A donor in a parabolic well and a parallel magnetic field

The confinement has ω_x = 1, and B = 2 lies along z. In effective atomic units and without spin, H = ½(p + A)² + ½x² − 1/r, with A = (0, 2x, 0). Enclose E, the lowest level with even parity under (x, y) → (−x, −y) and even parity under z → −z, in the 3D continuum.

Bounds, including intermediate ones, are rounded outwards (lower ones down, upper ones up). Gaps and percentages come from the printed numbers.

Expanded, H = H₀ − 1/r with H₀ = ½p² + 2.5x² + 2x p_y. Its normal modes have Ω⁴ − 5Ω² = 0, or Ω = 0 and 2.236, and motion along z is free. So its spectrum in the sector starts at E₀ ≈ 1.118.

By the diamagnetic inequality, 0.345(p + A)² − 1/r ≥ −0.5/0.69. The rest of H is at least 0.4166, so E ≥ −0.3081. Giving 0.095p² to the attraction puts its level n = 1 at −0.5/0.19. Then H₀ − 0.095p² has Ω⁴ − 4.05Ω² = 0, or Ω = 0 and 2.0125, so it's at least 1.0062. Together, E ≥ −1.6254. From above, the trial function e^(−λr) with nℓ, m = 1s, 0 has ⟨H⟩ = 0.5λ² − λ + 2.5/λ², and λ = 1.8 gives E ≤ 0.5917.

To prove E ≥ ε, show that H − ε has no negative eigenvalue. For a share t of the kinetic energy, write H − ε = [t(p² + λ²)/2 − 1/r] + W. The bracket is diagonal in the Sturmians, which are Coulomb functions with the common exponent λ and ⟨1/r⟩ = 1. Its entries are tλn − 1, with n = radial nodes + ℓ + 1, so only the first few are negative. If W ≥ 0, then W ≥ WP(PWP)⁻¹PW for any projector P (Aronszajn), and with P on a few Sturmians that leaves a finite matrix. For one function φ, with w = ⟨s, Wφ⟩ on each Sturmian s, the determinant changes sign, so that one negative eigenvalue is lifted, if ⟨φ, Wφ⟩ + Σw²/(tλn − 1) < 0. Sturmians left out of a table have w = 0.

Take t = 0.2, λ = 3.5 and ε = −0.23. Then H₀ − 0.1p² has Ω⁴ − 4Ω² = 0, or Ω = 0 and 2, so it's at least 1.0000. That is at least ε + tλ²/2 = 0.995, so W ≥ 0. For the single Sturmian φ with nℓ, m = 1s, 0,
  Wφ = [2.8/r − 5.895 + 2.5x² + 2x p_y]φ.
The table has each operator's element between s and φ at λ = 1. By scaling, w is their sum with the weights −5.895/3.5 ≈ −1.6843, 2.5/3.5³ ≈ 0.058309 and 2/3.5 ≈ 0.57143, plus 2.8 for s = φ.
s (nℓ, m) | overlap | x² | x p_y | w | tλn − 1 | w²/(tλn − 1)
1s, 0 | 1 | 1 | 0 | 1.174 | −0.3 | −4.594
2s, 0 | −√2/2 | −3√2/2 | 0 | 1.067 | 0.4 | 2.846
3s, 0 | 0 | √3 | 0 | 0.1010 | 1.1 | 0.0093
3d, 2 | 0 | 3/2 | 1/2 | 0.3732 | 1.1 | 0.1266
3d, 0 | 0 | −√6/2 | 0 | −0.07141 | 1.1 | 0.0046
3d, −2 | 0 | 3/2 | −1/2 | −0.1983 | 1.1 | 0.03575
4s, 0 | 0 | −1/2 | 0 | −0.02915 | 1.8 | 4.7e-4
4d, 2 | 0 | −√6/4 | 0 | −0.03571 | 1.8 | 7.1e-4
4d, 0 | 0 | 1/2 | 0 | 0.02915 | 1.8 | 4.7e-4
4d, −2 | 0 | −√6/4 | 0 | −0.03571 | 1.8 | 7.1e-4
The last column and ⟨φ, Wφ⟩ = 1.174 add up to −0.40 < 0. That lifts the bracket's only negative entry, so E ≥ −0.23.

A mixture φ = Σ c·s does better, at t = 0.14, λ = 4 and ε = −0.1. Then H₀ − 0.07p² has Ω⁴ − 4.3Ω² = 0, or Ω = 0 and 2.0736, so it's at least 1.0368. That covers ε + tλ²/2 = 1.02. With ⟨X⟩ for ⟨s, Xφ⟩ at λ = 4,
  w = ⟨s, Wφ⟩ = 3.44·n·c − 7.9⟨1⟩ + 2.5⟨x²⟩ + 2⟨x p_y⟩.
s (nℓ, m) | c | ⟨1⟩ | ⟨x²⟩ | ⟨x p_y⟩ | w | tλn − 1 | w²/(tλn − 1)
1s, 0 | 6 | 1.8536 | 0.16004 | 0 | 6.397 | −0.44 | −93.00
2s, 0 | −2 | −2.0607 | −0.41762 | 0 | 1.475 | 0.12 | 18.13
3s, 0 | 0 | 0.6124 | 0.4686 | 0 | −3.666 | 0.68 | 19.76
3d, 2 | 0 | 0 | 0.30635 | 1.1036 | 2.973 | 0.68 | 13.00
3d, 0 | 0 | 0 | −0.2501 | 0 | −0.6253 | 0.68 | 0.5750
3d, −2 | 0 | 0 | 0.3064 | −1.104 | −1.442 | 0.68 | 3.058
4s, 0 | 0 | 0 | −0.2457 | 0 | −0.6143 | 1.24 | 0.30
4d, 2 | 0 | 0 | −0.2198 | −0.4330 | −1.416 | 1.24 | 1.617
4d, 0 | 0 | 0 | 0.17946 | 0 | 0.4487 | 1.24 | 0.16
4d, −2 | 0 | 0 | −0.2198 | 0.4330 | 0.3165 | 1.24 | 0.081
5s, 0 | 0 | 0 | 0.04941 | 0 | 0.1235 | 1.8 | 0.0085
5d, 2 | 0 | 0 | 0.05063 | 0 | 0.1266 | 1.8 | 0.0089
5d, 0 | 0 | 0 | −0.04134 | 0 | −0.1034 | 1.8 | 0.0059
5d, −2 | 0 | 0 | 0.05063 | 0 | 0.1266 | 1.8 | 0.0089
Here Σ cw = 35.43 and the last column sums to −36.29. Their total is negative, so E ≥ −0.1.

Now P takes all Sturmians with n ≤ N. The upper bound is Rayleigh–Ritz's in the same shells, with its own λ, and both are checked in interval arithmetic.
N | functions | λ | t | lower | upper | gap/binding | seconds, given λ
1 | 1 | 3.5 | 0.2 | −0.23 | 0.60 | 0.83 | 0.01
2 | 2 | 3.5 | 0.172 | −0.04 | 0.49 | 0.53 | 0.01
3 | 6 | 3 | 0.2 | 0.030 | 0.215 | 0.19 | 0.01
5 | 19 | 3 | 0.2 | 0.096 | 0.142 | 0.046 | 0.02
7 | 44 | 3 | 0.198 | 0.109 | 0.1245 | 0.016 | 0.03
10 | 110 | 3 | 0.196 | 0.1174 | 0.12054 | 0.0031 | 0.08
14 | 280 | 4 | 0.116 | 0.11954 | 0.119823 | 2.8e-4 | 0.4
17 | 489 | 5 | 0.076 | 0.119748 | 0.119785 | 3.7e-5 | 0.7
With E₀ ≈ 1.11803399, the binding energy obeys 0.998248 ≤ E₀ − E ≤ 0.998286, and relative gaps use its lower end. The earlier lower bounds fall short of the best upper one by 43% (diamagnetic inequality), 175% (shared kinetic energy), 35% (one-function projection) and 22% (mixture).

Keeping only the lowest angular momenta, at N = 14 and the same λ, with t searched afresh:
max ℓ | its weight in ψ at N = 17 (uncertified) | lower | upper
0 | 0.9012 | −0.07 | 0.47
2 | 0.0874 | 0.059 | 0.179
4 | 0.0097 | 0.099 | 0.132
6 | 0.0014 | 0.1134 | 0.1225
8 | 2.3e-4 | 0.1177 | 0.12041

The best Ritz function's moments (uncertified), with the first trial's in brackets, are ⟨1/r⟩ ≈ 1.45 (1.80), ⟨x²⟩ ≈ 0.248 (0.309), ⟨y²⟩ ≈ 0.378 (0.309), ⟨z²⟩ ≈ 0.568 (0.309) and ⟨L_z⟩ ≈ 0.101 (0).

Varying B:
B | E₀ | binding at least | at most
0.7 | 0.6103 | 0.80010 | 0.80012
1.4 | 0.8602 | 0.90613 | 0.90625
2 | 1.118 | 0.99824 | 0.99829
2.8 | 1.487 | 1.10946 | 1.11029

The sector's lowest level of H + gx² is concave in g, and its slope is the mean ⟨x²⟩. So the chords between lower bounds at ±g and E ≤ 0.119785 enclose that mean.
g | lower at g | lower at −g | mean ≥ | ≤
0.1 | 0.144124 | 0.094381 | 0.243 | 0.255
0.01 | 0.122228 | 0.117259 | 0.2443 | 0.2526
0.002 | 0.120245 | 0.119251 | 0.230 | 0.267